Proving the ground-state spin of a seven-site cluster with 11 bonds as a hopping varies

The seven sites have one orbital each, and the 11 bonds are 1–2–3–4–5–6, 1–4, 1–7, 2–5, 2–6, 3–6 and 4–6. The Hamiltonian is H = −t Σ hᵢⱼ + U Σ nᵢ↑nᵢ↓, where hᵢⱼ = Σσ (c†ᵢσ cⱼσ + h.c.) hops along a bond. Here t = 1 and U = 8, so energies are in units of t.

Let H(λ) be this Hamiltonian with the hopping on 2–6 and 4–6 multiplied by λ. E(S) is the finite model's lowest energy with four electrons and total spin S. Which spin is lowest at each point of 1.6 ≤ λ ≤ 2.4?

Lower bounds are rounded down, intervals where the spin is proved are rounded inwards, and those that contain a crossing outwards. Percentages come from the printed intervals.

Values on a grid prove nothing in between, but each E is a minimum of functions linear in λ, and so is concave. It therefore lies above the chord through any two lower bounds, between their points, and below the straight line ⟨H(λ)⟩ of any one trial state, whose slope is that state's hopping energy on the scaled bonds per unit λ. The lower bounds below come from verified Cholesky factorizations (the numbers of multiplets are 196 for S = 0 and 210 for S = 1; 0.1 s in all), and the lines from the lowest state at each point, rounded upwards.

λ | E(0) ≥ | line above E(0) | E(1) ≥ | line above E(1) | other spins ≥
1.6 | −7.5520 | −4.9499 − 1.6262λ | −7.4484 | −4.5431 − 1.8157λ | −5.0617
2.2 | −8.5873 | −4.5922 − 1.8158λ | −8.5799 | −4.2841 − 1.9526λ | −5.6539
2.26 | −8.6967 | −4.5554 − 1.8323λ | −8.6975 | −4.2557 − 1.9653λ | −5.7164
2.4 | −8.9559 | −4.4687 − 1.8696λ | −8.9747 | −4.188 − 1.9943λ | −5.8639

The lines above E(0) from λ = 1.6 and 2.2 meet at λ ≈ 1.8866, at a height of −8.0179. The nearest rival chord, under E(1), is at −7.9889 there and clears both ends too, so S = 0 on that whole interval. Between λ = 2.2 and 2.26, the chord under E(1) minus the line −4.5922 − 1.8158λ above E(0) goes from 0.00706 to −0.001592, which gives S = 0 from 2.2 up to 2.248. Between λ = 2.4 and 2.26, the chord under E(0) minus the line −4.188 − 1.9943λ above E(1) goes from 0.01842 to −0.001582, which gives S = 1 from 2.4 down to 2.272. The points were chosen one at a time, each near the middle of a long stretch that was still open. Using every interval's chords and the lines from its two ends, they decide this much:

point added | proved | share of the range left open
1.6 and 2.4 | S = 0 on (1.6, 1.967); S = 1 on (2.324, 2.4) | 45%
2.2 | S = 0 on (1.6, 2.244); S = 1 on (2.269, 2.4) | 3.1%
2.26 | S = 0 on (1.6, 2.251); S = 1 on (2.256, 2.4) | 0.63%

The singlet and the triplet cross somewhere in 2.251 ≤ λ ≤ 2.256. At λ = 2.26 their lines' slopes are −1.8323 and −1.9653, so raising λ favours the triplet.